The third electron miniband of a CdZnSe/ZnSe superlattice with ten layers in 26.7 nm

At zero in-plane momentum, an electron's envelope u(z) has H = −(d/dz) p (d/dz) + V, with p = (38.1/m) meV nm² for a relative mass m. These model layers repeat without end:

layer | material | d (nm) | V (meV) | m
1 | ZnSe | 2 | 250 | 0.16
2 | Cd0.3Zn0.7Se | 3.5 | 0 | 0.14
3 | ZnSe | 2 | 250 | 0.16
4 | Cd0.3Zn0.7Se | 4 | 0 | 0.14
5 | ZnSe | 1.2 | 250 | 0.16
6 | Cd0.3Zn0.7Se | 4 | 0 | 0.14
7 | ZnSe | 2 | 250 | 0.16
8 | Cd0.15Zn0.85Se | 2.5 | 120 | 0.15
9 | ZnSe | 2 | 250 | 0.16
10 | Cd0.3Zn0.7Se | 3.5 | 0 | 0.14

Enclose miniband 3 for all Bloch vectors, in meV.

All bounds are rounded outwards (lower ones down, upper ones up). Widths, gaps and percentages come from the printed bounds.

A free (Neumann) cut lets u jump, so it can only lower the levels. A hard (Dirichlet) one forces u = 0, and can only raise them. Neither leaves any dependence on the Bloch vector. Cutting all ten interfaces leaves boxes with levels V + p(jπ/d)², from j = 0 if free and j = 1 if hard. Here p ≈ 238.1, 272.14, 238.1, 272.14, 238.1, 272.14, 238.1, 254.0, 238.1, 272.14 and pπ²/d² ≈ 587.5, 219.3, 587.5, 167.9, 1632, 167.9, 587.5, 401.1, 587.5, 219.3. Rounded outwards, the free levels start 0, 0, 0, 0 and the hard ones 168, 168, 220, 220.

Cutting through the middles of layers 1, 3, 5, 7 and 9 leaves five wells.

between layers | lowest free levels ≥ | lowest hard levels ≤
1 and 3 | 63.80, 235.35 | 98.37, 390.68
3 and 5 | 49.13, 202.29 | 89.72, 358.30
5 and 7 | 49.13, 202.29 | 89.72, 358.30
7 and 9 | 170.96 | 254.18
9 and 1 | 63.80, 235.35 | 98.37, 390.68

Sorted, these put miniband 3 in [63.80, 98.37] and miniband 4 above 63.80, which doesn't separate them.

Each level is certified by a count. A layer's solution with end values u and w gives ⟨H − E⟩ = a(u² + w²) − 2buw, where q = √(|E − V|/p), a = pq cot qd and b = pq/sin qd (hyperbolic if E < V). Adding these forms gives an exact Schur complement, a cyclic matrix in which neighbouring interfaces couple by −b (the last by +b if u is antiperiodic). So the levels below E number Σ ⌊qd/π⌋, over layers with E > V, plus that matrix's negative pivots (Wittrick–Williams).

By Floquet theory the bottom of miniband 3 is the third periodic level. At E = 78.97, with p and q unrounded in the later columns:

layer | E − V | q | qd | a | b
1 | −171.03 | 0.8475 | 1.695 | 215.889 | 76.691
2 | 78.97 | 0.5387 | 1.885 | −47.703 | 154.164
3 | −171.03 | 0.8475 | 1.695 | 215.889 | 76.691
4 | 78.97 | 0.5387 | 2.155 | −96.873 | 175.714
5 | −171.03 | 0.8475 | 1.017 | 262.554 | 167.952
6 | 78.97 | 0.5387 | 2.155 | −96.873 | 175.714
7 | −171.03 | 0.8475 | 1.695 | 215.889 | 76.691
8 | −41.03 | 0.4019 | 1.005 | 133.691 | 86.324
9 | −171.03 | 0.8475 | 1.695 | 215.889 | 76.691
10 | 78.97 | 0.5387 | 1.885 | −47.703 | 154.164

From the interface before layer 1, the diagonal is 168.186, 168.186, 168.186, 119.016, 165.681, 165.681, 119.016, 349.580, 349.580, 168.186 and the corner entry −154.164. These rounded entries have pivots 168, 133, −10.2, 694, 121, −67.0, 580, 339, 328, 0.13, of the same signs as the exact ones, so the count is 0 + 2 = 2 and the bottom is above 78.97.

The top of miniband 3 is the third antiperiodic level. At E = 79.69:

layer | E − V | q | qd | a | b
1 | −170.31 | 0.8457 | 1.691 | 215.538 | 76.822
2 | 79.69 | 0.5411 | 1.894 | −49.320 | 155.305
3 | −170.31 | 0.8457 | 1.691 | 215.538 | 76.822
4 | 79.69 | 0.5411 | 2.165 | −99.400 | 177.672
5 | −170.31 | 0.8457 | 1.015 | 262.300 | 168.066
6 | 79.69 | 0.5411 | 2.165 | −99.400 | 177.672
7 | −170.31 | 0.8457 | 1.691 | 215.538 | 76.822
8 | −40.31 | 0.3984 | 0.996 | 133.161 | 86.563
9 | −170.31 | 0.8457 | 1.691 | 215.538 | 76.822
10 | 79.69 | 0.5411 | 1.894 | −49.320 | 155.305

From the interface before layer 1, the diagonal is 166.218, 166.218, 166.218, 116.138, 162.900, 162.900, 116.138, 348.699, 348.699, 166.218 and the corner entry 155.305. These rounded entries have pivots 166, 131, −18.3, 439, 90.9, −148, 330, 331, 326, −0.18, of the same signs as the exact ones, so the count is 0 + 3 = 3 and the top is below 79.69.

Bisecting on the same count gives the levels for each choice of cut:

cut at | bottom ≥ | top ≤ | excess over the last row's width | time
every interface | 0 | 220 | 3.1×10⁴% | –
every barrier | 63.80 | 98.37 | 4776% | 0.4 s
middle of layer 1 only | 70.4 | 87.1 | 2255% | 79 ms on average
middle of layer 2 only | 72.29 | 80.07 | 997% | –
middle of layer 3 only | 76.26 | 85.12 | 1150% | –
middle of layer 4 only | 74.5 | 87.0 | 1663% | –
middle of layer 5 only | 71.47 | 80.14 | 1123% | –
middle of layer 6 only | 69.9 | 88.8 | 2566% | –
middle of layer 7 only | 76.93 | 82.63 | 704% | –
middle of layer 8 only | 78.975 | 79.684 | none to these digits | –
middle of layer 9 only | 76.96 | 82.01 | 612% | –
middle of layer 10 only | 77.96 | 85.90 | 1020% | –
no cut | 78.975 | 79.684 | – | 67 ms

The free cut in layer 1 loses about 8.6 at the bottom. Adding γu² just after it and subtracting γu² just before it changes nothing in the uncut crystal, but makes the bound 76.680 at γ = −130, 78.972 at γ = −260 and 78.031 at γ = −510 meV nm. These γ are chosen from the uncut crystal's edge state, as about half, once and twice its p(du/dz)/u ≈ −256 there.

With no cut, the bottom is also at most 78.976 and the top at least 79.683, so the width lies in [0.707, 0.709]. Miniband 2 ends in [69.850, 69.851], so the gap below lies in [9.124, 9.126]. Miniband 4 starts in [90.104, 90.105], so the gap above lies in [10.420, 10.422].